Stacking of close-packed layers, with J₁, J₂, J₃ and K

An infinite stack of close-packed layers has each layer in position A, B or C, unlike the one below. Let σᵢ = +1 if the step to layer i is A→B, B→C or C→A, and −1 otherwise. The energy is the sum over i of w = −J₁σᵢ₋₁σᵢ − J₂σᵢ₋₂σᵢ − J₃σᵢ₋₃σᵢ − Kσᵢ₋₃σᵢ₋₂σᵢ₋₁σᵢ. Bound the least energy per layer, E₀, over all sequences, for (J₁, J₂, J₃, K) = (−1, −2, −1, −2), (−7, 7, −4, −7) and (9, 3, −7, 3).

Call a layer h if its two neighbours have the same position, and c otherwise. Then σ changes sign exactly at the h layers, so the letters fix every term. A sequence is a walk v → v′ on 4 states, the last two symbols, and w(x) is the cost of appending x. For any function u, u(v′) − u(v) telescopes, so E₀ ≥ min [w + u(v′) − u(v)] over all steps. Any cycle's mean cost is an upper bound, and the best u reaches the minimum mean cycle.

For (−1, −2, −1, −2), no step is cheaper than appending h to cc, so E₀ ≥ −1 − 2 − 1 − 2 = −6. Howard's policy iteration chooses one step p from each state, at first the cheapest. It keeps the best cycle, reroutes the states that miss it, and solves u(v) = w − (cycle mean) + u(v′) along p. The next round takes the steps of least w + u(v′). The table gives each round's p, after rerouting, and its u.

v | w(c) | w(h) | p₁ | u₁
cc | 6 | −6 | h | 0
ch | 0 | 0 | c | 4
hc | 0 | 0 | c | 2
hh | −2 | 2 | c | 2

Round 1: repeating (hcc) = 6H gives E₀ ≤ −2. Take u = u₁. Then no excess Δ = w + u(v′) − u(v) + 2 is negative:

v | u | Δ(c) | Δ(h)
cc | 0 | 8 | 0
ch | 4 | 0 | 0
hc | 2 | 0 | 4
hh | 2 | 0 | 4

Δ vanishes along ch → hc → cc → ch, which repeats (cch), the polytype 6H with layers ABCACB, so E₀ = (J₂ + 3J₃ + K − J₁)/3 = −2. Other cycles, such as (cchh) = 12R, have no excess either. In all, 5 steps on 4 states lie on such cycles. The largest eigenvalue of their adjacency matrix is the root 1.2207 of x⁴ − x − 1, whose logarithm, 0.199, is the residual entropy per layer. Now vary J₂ alone. As E₀ is concave, certificates at the crossings and limits (not shown) prove the whole table.

a ground state | E₀ | range
(ch) = 4H | 2 + J₂ | J₂ ≤ −5
(cch) = 6H | (J₂ − 4)/3 | −5 ≤ J₂ ≤ −2
(cchh) = 12R | −2 | −2 ≤ J₂ ≤ 2
(h) = 2H | −J₂ | J₂ ≥ 2

For (−7, 7, −4, −7), no step is cheaper than appending h to ch, so E₀ ≥ −7 − 7 + 4 − 7 = −17.

v | w(c) | w(h) | p₁ | u₁
cc | 11 | −11 | h | −6
ch | 17 | −17 | h | −6
hc | −11 | 11 | c | −6
hh | 11 | −11 | h | 0

Round 1: repeating (h) = 2H gives E₀ ≤ −11. Take u = u₁. Then no excess Δ = w + u(v′) − u(v) + 11 is negative:

v | u | Δ(c) | Δ(h)
cc | −6 | 22 | 0
ch | −6 | 28 | 0
hc | −6 | 0 | 22
hh | 0 | 16 | 0

Δ vanishes along hh → hh, which repeats (h), the polytype 2H with layers AB, so E₀ = J₁ − J₂ + J₃ − K = −11. No other cycle ties. A cheapest fault, …(h) cchh (h)…, pays 16 on hh → hc. Now vary J₂ alone.

a ground state | E₀ | range
(ch) = 4H | 7 + J₂ | J₂ ≤ −33/2
(cch) = 6H | (J₂ − 12)/3 | −33/2 ≤ J₂ ≤ −9
(cchh) = 12R | −7 | −9 ≤ J₂ ≤ 3
(h) = 2H | −4 − J₂ | J₂ ≥ 3

For (9, 3, −7, 3), no step is cheaper than appending c to ch, so E₀ ≥ −9 + 3 − 7 − 3 = −16.

v | w(c) | w(h) | p₁ | u₁
cc | −8 | 8 | c | 0
ch | −16 | 16 | c | −16
hc | −16 | 16 | c | −8
hh | 4 | −4 | c | 4

Round 1: repeating (c) = 3C gives E₀ ≤ −8. Take u = u₁. Then no excess Δ = w + u(v′) − u(v) + 8 is negative:

v | u | Δ(c) | Δ(h)
cc | 0 | 0 | 0
ch | −16 | 0 | 44
hc | −8 | 0 | 16
hh | 4 | 0 | 4

Δ vanishes along cc → cc, which repeats (c), the polytype 3C with layers ABC, so E₀ = −J₁ − J₂ − J₃ − K = −8. Other cycles, such as (cch) = 6H, have no excess either. In all, 4 steps on 3 states lie on such cycles. The largest eigenvalue of their adjacency matrix is the root 1.4656 of x³ − x² − 1, whose logarithm, 0.382, is the residual entropy per layer. Now vary K alone.

a ground state | E₀ | range
(cchh) = 12R | K | K ≤ −27/2
(cch) = 6H | (K − 27)/3 | −27/2 ≤ K ≤ 3
(c) = 3C | −5 − K | K ≥ 3